Freezing one spin at a time: a lower bound for a C₁₄H₁₄ dianion with one hexagon in the Hubbard model

The neutral parent is C₁₄H₁₄, with the SMILES [CH2]C(=Cc1cccc([CH2])c1)C(=C)C=C. Its 14 carbons, numbered in that order, have one π orbital each, and the 14 bonds are 1–2–…–9, 11–12, 13–14, 2–11, 4–10, 8–10 and 11–13. The Hamiltonian is H = −t Σ hᵢⱼ + U Σ nᵢ↑nᵢ↓, where hᵢⱼ = Σσ (c†ᵢσ cⱼσ + h.c.) hops along a bond. Here t = 1 and U = 2, so energies are in units of t.

We bound E₀, the lowest energy of this finite lattice model with 16 π electrons, from below using only 14×14 matrices.

Bounds are rounded outwards (lower ones down, upper ones up), unless marked “about”. Gaps and percentages come from the printed numbers.

The Hückel levels are ±2.2556, ±2.0129, ±1.4680, ±1.1831, ±1, ±0.5528 and 0 (twice), so 16 free electrons close a shell below a gap of 0.5528. Minimizing the one-body part and the interaction separately gives about −12.94. From above, the best determinant found, which breaks spin symmetry with |n↑ − n↓| up to 0.51, gives −7.666 and a matrix-product state of bond dimension 200 gives E₀ ≤ −8.603, a correlation energy of 0.937.

Every multiplet has a state with eight electrons of each spin. Write H = H↑ + H↓, where H↑ has the up spins' one-body terms and half of the interaction. The down electrons don't move in H↑ (a Falicov–Kimball model), so its minimum is found by freezing them on eight atoms, raising those by 1, and filling the lowest eight levels. H↓ has the same minimum. There are 3,003 patterns, and all were bounded in interval arithmetic in 0.3 s. These are the lowest eight and the highest two. A bond is cut if just one of its ends holds a frozen electron.

frozen on | equivalent patterns | bonds cut | moving electrons there | energy ≥
{2, 4, 6, 8, 11, 12, 13, 14} | 1 | 10 | 3.30 | −4.8357
{2, 4, 5, 6, 8, 11, 12, 13} | 1 | 9 | 3.25 | −4.8262
{2, 4, 6, 7, 8, 11, 12, 13} | 1 | 9 | 3.25 | −4.8231
{2, 4, 6, 8, 10, 11, 12, 13} | 1 | 9 | 3.27 | −4.8039
{2, 4, 5, 6, 8, 11, 13, 14} | 1 | 9 | 3.31 | −4.7818
{2, 4, 5, 6, 8, 11, 12, 14} | 1 | 10 | 3.32 | −4.7794
{2, 4, 6, 7, 8, 11, 13, 14} | 1 | 9 | 3.32 | −4.7779
{2, 3, 4, 6, 8, 11, 12, 13} | 1 | 9 | 3.27 | −4.7771
{1, 3, 4, 5, 7, 9, 10, 12} | 1 | 8 | not unique | −3.8475
{1, 3, 5, 6, 7, 9, 10, 12} | 1 | 9 | not unique | −3.8338

With {2, 4, 6, 8, 11, 12, 13, 14} frozen, the filled levels are −1.779, −1.353, −0.903, −0.717, −0.440, 0 (twice) and 0.356, and the next is 1.398. Before rounding, the filled levels add up to the table's first energy, so E₀ ≥ 2×(−4.8357) = −9.6714. That closes 75% of the distance from −12.94 to the upper bound and leaves 114% of the correlation energy.

Nothing yet makes the frozen and the moving electrons share one density, as the two spins do at Sᶻ = 0 in any multiplet. Adding Σ wᵢ(nᵢ↑ − nᵢ↓) to H↑ and subtracting it from H↓ leaves H unchanged, and keeps the halves mirror images. A moving electron now pays wᵢ and a frozen one −wᵢ. The table gives densities per spin and atom for the pattern above, each rounded on its own, and tuned values of w, with w₁ = 0.

atom | frozen | moving | trial state | w
1 | 0 | 0.82 | 0.62 | 0
2 | 1 | 0.35 | 0.55 | −0.16
3 | 0 | 0.78 | 0.65 | −0.04
4 | 1 | 0.34 | 0.54 | −0.18
5 | 0 | 0.74 | 0.60 | −0.1
6 | 1 | 0.32 | 0.54 | −0.16
7 | 0 | 0.74 | 0.60 | −0.1
8 | 1 | 0.35 | 0.55 | −0.18
9 | 0 | 0.86 | 0.69 | 0.03
10 | 0 | 0.76 | 0.62 | −0.06
11 | 1 | 0.51 | 0.51 | −0.15
12 | 1 | 0.42 | 0.52 | −0.08
13 | 1 | 0.50 | 0.50 | −0.14
14 | 1 | 0.51 | 0.50 | −0.11

lowest patterns now | bonds cut | filled levels' sum ≥ | Σw over the pattern | energy ≥
{1, 2, 5, 7, 8, 10, 12, 13} | 10 | −5.2581 | −0.82 | −4.4381
{1, 2, 4, 6, 8, 9, 12, 13} | 12 | −5.3061 | −0.87 | −4.4361
{2, 3, 5, 7, 8, 10, 12, 13} | 11 | −5.2955 | −0.86 | −4.4355
{1, 2, 5, 7, 10, 11, 12, 13} | 8 | −5.2250 | −0.79 | −4.4350
{1, 2, 4, 6, 9, 10, 12, 13} | 11 | −5.1833 | −0.75 | −4.4333
{1, 2, 4, 6, 7, 9, 12, 13} | 11 | −5.2225 | −0.79 | −4.4325

So E₀ ≥ 2×(−4.4381) = −8.8762, and the gap shrinks by 74%, to 29% of the correlation energy. For other U and electron numbers N the same steps give:

U | N | a lowest pattern at w = 0 | bonds cut | E₀ ≥ | with tuned w | E₀ ≤ (determinant)
−4 | 16 | {1, 3, 5, 7, 9, 10, 11, 14} | 14 | −41.195 | −40.654 | −38.471
0.5 | 16 | {2, 4, 6, 8, 11, 12, 13, 14} | 10 | −14.993 | −14.702 | −14.604
4 | 16 | {2, 4, 5, 6, 8, 11, 12, 13} | 9 | −3.697 | −2.749 | −0.080
8 | 16 | {2, 4, 5, 6, 8, 11, 12, 13} | 9 | 6.328 | 7.244 | 10.492
16 | 16 | {1, 2, 3, 4, 5, 8, 10, 11} | 5 | 23.813 | 24.345 | 27.534
2 | 14 | {2, 5, 7, 9, 10, 12, 13} | 13 | −11.945 | −11.945 | −10.574
2 | 18 | {2, 4, 5, 6, 7, 8, 10, 11, 13} | 6 | −6.208 | −5.083 | −4.028